A spin-3 Bose gas with collision energies 2, 7, 0, 4: bounds for all particle numbers

N bosons of spin f = 3 share one spatial mode, so each has 7 states. With n_F the number of pairs of total spin F = 0, 2, 4, 6,
H = 2 n₀ + 7 n₂ + 4 n₆.
Bound the ground-state energy E_N for every N, and the energy per pair e = lim 2E_N/N².

Bounds are rounded outwards (lower ones down, upper ones up).

The energy per pair is linear in the fractions x_F of pairs with each F, and any condensate bounds it from above. In one Zeeman state the x_F are squared Clebsch–Gordan coefficients, and the energies are about 4 for |3⟩, 2.182 for |2⟩, 3.818 for |1⟩ and 3.351 for |0⟩. The lowest has x = (0, 0, 5/11, 6/11). Among all superpositions of two Zeeman states, the following have the two lowest interior minima. The state √p |2⟩ + √(1 − p) |−2⟩ has (24/11) p² + (24/11) (1 − p)² + (136/77) p(1 − p), which is 118/77 ≤ 1.533 at p = 1/2. The state √p |3⟩ + √(1 − p) |0⟩ has 4 p² + (258/77) (1 − p)² + (16/11) p(1 − p), which is 5452/2497 ≤ 2.184 at p = 101/227. A search over all 7 amplitudes finds nothing below the best of these, so e ≤ 1.533, with x ≈ (0.143, 0, 0.545, 0.312).

For k = 1, …, 6, the rank-k multipole's square, N + 2 Σ R_k(F) n_F with the 6j symbol R_k(F) = 7{3 3 F; 3 3 k}, isn't negative. So G_k = Σ R_k(F) x_F ≥ −1/(N − 1), which tends to 0. Minimizing over the x_F under such conditions bounds e from below. Start from e ≥ 0 at x₄ = 1, and each time impose the violated one that gains most.
1. G₁ = (−12 x₀ − 9 x₂ − 2 x₄ + 9 x₆)/12 is −1/6 there. Imposing G₁ ≥ 0 gives e ≥ 0.727, at x₄ = 9/11 and x₆ = 2/11. In its place, G₂ (which was −0.50) would give 0.666.
2. G₂ = (60 x₀ + 19 x₂ − 30 x₄ + 25 x₆)/60 is −1/3 there. Imposing G₂ ≥ 0 gives e ≥ 1.532, at x₀ = 1/7, x₄ = 6/11 and x₆ = 24/77.
All 6 now hold. As Σ x_F = 1,
2 x₀ + 7 x₂ + 4 x₆ = 118/77 + (150/77) G₁ + (186/77) G₂ + (339/55) x₂,
so for every N, (118/77) N(N − 1) − (48/11) N ≤ 2E_N ≤ (118/77) N(N − 1).

The two sides meet: e = 118/77, against a mean of 89/28 over all pair states. So the condensate √(1/2) |2⟩ + √(1/2) |−2⟩ is a global minimum, and any other also has G₁ = G₂ = x₂ = 0. Unrounded, the best condensate has G₁ = 0, G₂ = 0, G₃ = 0, G₄ ≈ 0.42, G₅ = 0, G₆ ≈ 0.17.

At finite N, the bounds on E_N are:
N | ≥ (same certificate) | ≥ (linear program at this N) | ≤ (diagonalization) | ≤ (condensate)
8 | 25.4 | 25.4 | 34.9 | 43.0
9 | 35.5 | 35.5 | 46.9 | 55.2
12 | 74.9 | 74.9 | 88.7 | 101.2
16 | 148.9 | 148.9 | 167.0 | 183.9
24 | 370.5 | 370.5 | 397.2 | 423.0